The order of the low levels of H₆⁴⁺ (regular octahedron, R = 3 bohr)

Two electrons move in the continuum around fixed nuclei: H(1) and H(2) are the poles of a regular octahedron with every edge R, and H(3), H(4), H(5) and H(6) go round its equator, where R = 3. In atomic units Ĥ = h₁ + h₂ + 1/r₁₂, with h = −∇²/2 − 1/r_H(1) − 1/r_H(2) − 1/r_H(3) − 1/r_H(4) − 1/r_H(5) − 1/r_H(6). Energies omit the nuclear repulsion, 12·1/3 + 3·1/4.243 ≈ 4.707. The point group is Oh, with H(1) at (0, 2.12, 0) and the others placed by symmetry. Levels are numbered 1¹A₁g, 2¹A₁g, … in each sector. How much of their order can be proved?

Bounds are rounded outwards (lower ones down, upper ones up). Gaps come from the printed numbers.

The states of h below −0.91 are counted by the eigenvalues above 1 of its Birman–Schwinger kernel. Expanding that in 1224 Sturmians, with a bound on the rest, shows that eigenvalue number 24 is at most 0.96, so there are only 23: 3×a₁g + 3×t₁u + 2×eg + t₂g + t₂u + a₂u. Gaussian orbitals |i⟩ approximate those, and t₂g + t₁u more allow for correlation. Bounds on their residuals prove h ≥ Σ eᵢ|i⟩⟨i| − 0.91(1 − P), where P projects on all 29. These are the main ones used below, with their radius about the centre of charge and their e:

orbital | √⟨r²⟩ | e
1a₁g | 1.92 | −2.4279
1t₁u | 2.31 | −2.0448
1eg | 2.55 | −1.7753
2a₁g | 2.97 | −1.4532
1t₂g | 3.0 | −1.3829
2t₁u | 3.5 | −1.1531

Without repulsion a configuration has its bare energy, the sum of its e. A state with an electron outside P is only known to lie above −2.4279 − 0.91 = −3.3379, a ceiling on every bound from these orbitals. Bazley's projection restores part of the repulsion: by Cauchy–Schwarz, 1/r₁₂ is at least the operator that is (Q r₁₂ Q)⁻¹ on a set Q of configurations and 0 elsewhere, so that replacement lowers every level. Here Q holds all 841 products, and the true Ĥ in the same space gives upper bounds (22 s). Each gap is relative to the level's distance below the one-electron ion at −2.428.

level | leading configuration (uncertified) | its bare energy | lower | upper | gap
1¹A₁g | (1a₁g)² 94% | −2.4279 − 2.4279 = −4.8558 | −4.421 | −4.409 | 0.61%
1³T₁u | 1a₁g 1t₁u 98% | −2.4279 − 2.0448 = −4.4727 | −4.144 | −4.138 | 0.35%
1¹T₁u | 1a₁g 1t₁u 92% | −2.4279 − 2.0448 = −4.4727 | −4.018 | −3.997 | 1.3%
1¹Eg | 1a₁g 1eg 67% | −2.4279 − 1.7753 = −4.2032 | −3.890 | −3.883 | 0.48%
1³Eg | 1a₁g 1eg 98% | −2.4279 − 1.7753 = −4.2032 | −3.858 | −3.847 | 0.78%
1¹T₂g | (1t₁u)² 92% | −2.0448 − 2.0448 = −4.0896 | −3.753 | −3.744 | 0.68%
1³T₁g | (1t₁u)² 98% | −2.0448 − 2.0448 = −4.0896 | −3.751 | −3.742 | 0.68%
2¹A₁g | (1t₁u)² 83% | −2.0448 − 2.0448 = −4.0896 | −3.662 | −3.633 | 2.4%
2¹Eg | (1t₁u)² 57% | −2.0448 − 2.0448 = −4.0896 | −3.606 | −3.562 | 3.9%
1³A₁g | 1a₁g 2a₁g 96% | −2.4279 − 1.4532 = −3.8811 | −3.568 | −3.553 | 1.3%
2³T₁u | 1t₁u 1eg 96% | −2.0448 − 1.7753 = −3.8201 | −3.541 | −3.533 | 0.72%
3¹A₁g | 1a₁g 2a₁g 86% | −2.4279 − 1.4532 = −3.8811 | −3.508 | −3.474 | 3.3%
1¹T₂u | 1t₁u 1eg 97% | −2.0448 − 1.7753 = −3.8201 | −3.505 | −3.494 | 1.0%
1³T₂u | 1t₁u 1eg 97% | −2.0448 − 1.7753 = −3.8201 | −3.505 | −3.494 | 1.0%
1³T₂g | 1a₁g 1t₂g 97% | −2.4279 − 1.3829 = −3.8108 | −3.496 | −3.485 | 1.0%
2¹T₂g | 1a₁g 1t₂g 88% | −2.4279 − 1.3829 = −3.8108 | −3.460 | −3.442 | 1.8%
2¹T₁u | 1a₁g 2t₁u 52% | −2.4279 − 1.1531 = −3.5810 | −3.364 | −3.345 | 2.1%

The same calculation puts every other level at −3.338 or above, so exactly 3·1 + 2·2 + 6·3 + 1·6 + 5·9 = 76 states lie lower, counting each level's spin and spatial degeneracy. The proved order is 1¹A₁g < 1³T₁u < 1¹T₁u < 1¹Eg < 1³Eg < {1¹T₂g, 1³T₁g} < 2¹A₁g < {2¹Eg, 1³A₁g} < 2³T₁u < {3¹A₁g, 1¹T₂u, 1³T₂u, 1³T₂g} < 2¹T₂g < 2¹T₁u, with chains of overlapping enclosures in braces. Repulsion puts 2³T₁u below 3¹A₁g, although 1t₁u 1eg starts 0.0610 above 1a₁g 2a₁g.

Separate Temple–Lehmann bounds with correlated Gaussians narrow 1¹A₁g to [−4.4120171, −4.4120056], 1³T₁u to [−4.1391972, −4.1391783], 1¹T₁u to [−4.0023803, −4.0023388], 2¹A₁g to [−3.64064, −3.64003] and 3¹A₁g to [−3.4871, −3.4860]. That also proves that 1¹T₂u and 1³T₂u lie below 3¹A₁g.

Where one configuration makes up at least half of both a triplet and a singlet of the same symmetry, the best of these enclosures test Hund's rule. The means are those of the pure configuration in each spin:

configuration | levels | ⟨r₁₂⟩ | ⟨1/r₁₂⟩ | singlet − triplet | lower level
1a₁g 1t₁u | 1³T₁u, 1¹T₁u | 3.22, 2.36 | 0.348, 0.544 | [0.1367980, 0.1368584] | triplet
1a₁g 1eg | 1³Eg, 1¹Eg | 3.04, 2.92 | 0.368, 0.462 | [−0.043, −0.025] | singlet
1a₁g 2a₁g | 1³A₁g, 3¹A₁g | 3.33, 3.15 | 0.347, 0.461 | [0.0659, 0.0820] | triplet
1t₁u 1eg | 1³T₂u, 1¹T₂u | 3.29, 3.29 | 0.338, 0.345 | [−0.011, 0.011] | undecided
1a₁g 1t₂g | 1³T₂g, 2¹T₂g | 3.34, 3.28 | 0.343, 0.389 | [0.025, 0.054] | triplet